A wire network of four cells at flux 1/4 per square

1 2 · ·
3 3 4 4

Equal digits mark the unit squares of one cell, and thin wires follow the cells' outlines. With f = 1/4 flux quanta per square, bound the lowest eigenvalue λ of (−i d/ds − a)², where a is the vector potential along a wire and junctions are Kirchhoff. In a superconductor, λ sets the Little–Parks shift of Tc.

Bounds are rounded outwards (lower ones down, upper ones up). Percentages come from the printed bounds.

From the picture's lower left corner, the junctions are at A(1, 2), B(0, 1), C(1, 1), D(2, 1), E(2, 0). A ring of length P whose flux is δ from an integer costs at least (2πδ/P)². Share out each wire's kinetic energy among rings:

cells enclosed | wires | P | flux | level | share | share×level ≥
1 | AB AC BC | 4 | 1/4 | π²/64 | 1/2 | 0.077
2 | AC AD CD | 4 | 1/4 | π²/64 | 1/2 | 0.077
3 | BC BE CD DE | 6 | 1/2 | π²/36 | 2/5 | 0.109
4 | DE DE′ | 6 | 1/2 | π²/36 | 2/5 | 0.109
1, 2 | AB AD BC CD | 6 | 1/2 | π²/36 | 1/10 | 0.027
1, 2, 3, 4 | AB AD BE DE′ | 12 | 3/2 | π²/144 | 2/5 | 0.027

No wire's shares may exceed 1 in all, and each wire collects share×level from every ring through it. The phase θ is for later.

wire | cells beside it | ℓ | θ = 2πf∫x dy | share used | cost per probability
AB | 1 | 2 | 0 | 1 | 0.077 + 0.027 + 0.027 = 0.131
AC | 1, 2 | 1 | −π/2 | 1 | 0.077 + 0.077 = 0.154
AD | 2 | 2 | −π | 1 | 0.077 + 0.027 + 0.027 = 0.131
BC | 1, 3 | 1 | 0 | 1 | 0.077 + 0.109 + 0.027 = 0.213
BE | 3 | 3 | 0 | 4/5 | 0.109 + 0.027 = 0.136
CD | 2, 3 | 1 | 0 | 1 | 0.077 + 0.109 + 0.027 = 0.213
DE | 3, 4 | 1 | −π | 4/5 | 0.109 + 0.109 = 0.218
DE′ | 4 | 5 | −2π | 4/5 | 0.109 + 0.027 = 0.136

The cheapest wire bounds the whole, so λ ≥ 0.131, set by AB and AD. From above, London's trial state has constant modulus. If its phase winds (0, 0, 1, 0) times around the cells, its loop currents 2πj obey Kirchhoff's equations, with lengths as resistances and winding − flux as the source:

4j₁ − j₂ − j₃ = −1/4
−j₁ + 4j₂ − j₃ = −1/4
−j₁ − j₂ + 6j₃ − j₄ = 1 − 1/2
−j₃ + 6j₄ = −1/2

Thus j = (−25, −25, 18, −28)/372, and Σj×(right side) = 71/744. Times 4π², over the total length 16, this gives λ ≤ 0.2355. The windings (0, 0, 1, 1) give the next-lowest value, 0.2886.

Solving on each wire gives an exact count. The levels below k² number Σ⌊kℓ/π⌋ plus the negative pivots of the Hermitian matrix with diagonal Σ cot kℓ and off-diagonals −Σexp(iθ)/sin kℓ.

Here every kℓ is below π, so only the pivots count.

k | pivots, A to E | count
0.4638 | 3.50, 2.48, 2.30, 1.45, 0.0021 | 0
0.4639 | 3.50, 2.48, 2.30, 1.44, −0.00068 | 1

The count gives 0.215110 ≤ λ ≤ 0.215204. The rings reach 61% of that upper bound, and London's exceeds it by 9.4%.

The three methods at this and other fields:

flux f | rings' bound, best shares | λ | London's bound | windings
1/16 | 0.0206 | 0.0294 to 0.0295 | 0.0297 | (0, 0, 0, 0)
1/8 | 0.0619 | 0.113 to 0.114 | 0.119 | (0, 0, 0, 0)
3/16 | 0.0770 | 0.182 to 0.183 | 0.208 | (0, 0, 1, 0)
1/4 | 0.137 | 0.215110 to 0.215204 | 0.236 | (0, 0, 1, 0)
3/8 | 0.0869 | 0.158 to 0.159 | 0.258 | (0, 0, 1, 1)
1/2 | 0.0474 | 0.0945 to 0.0946 | 0.247 | (0, 1, 1, 1)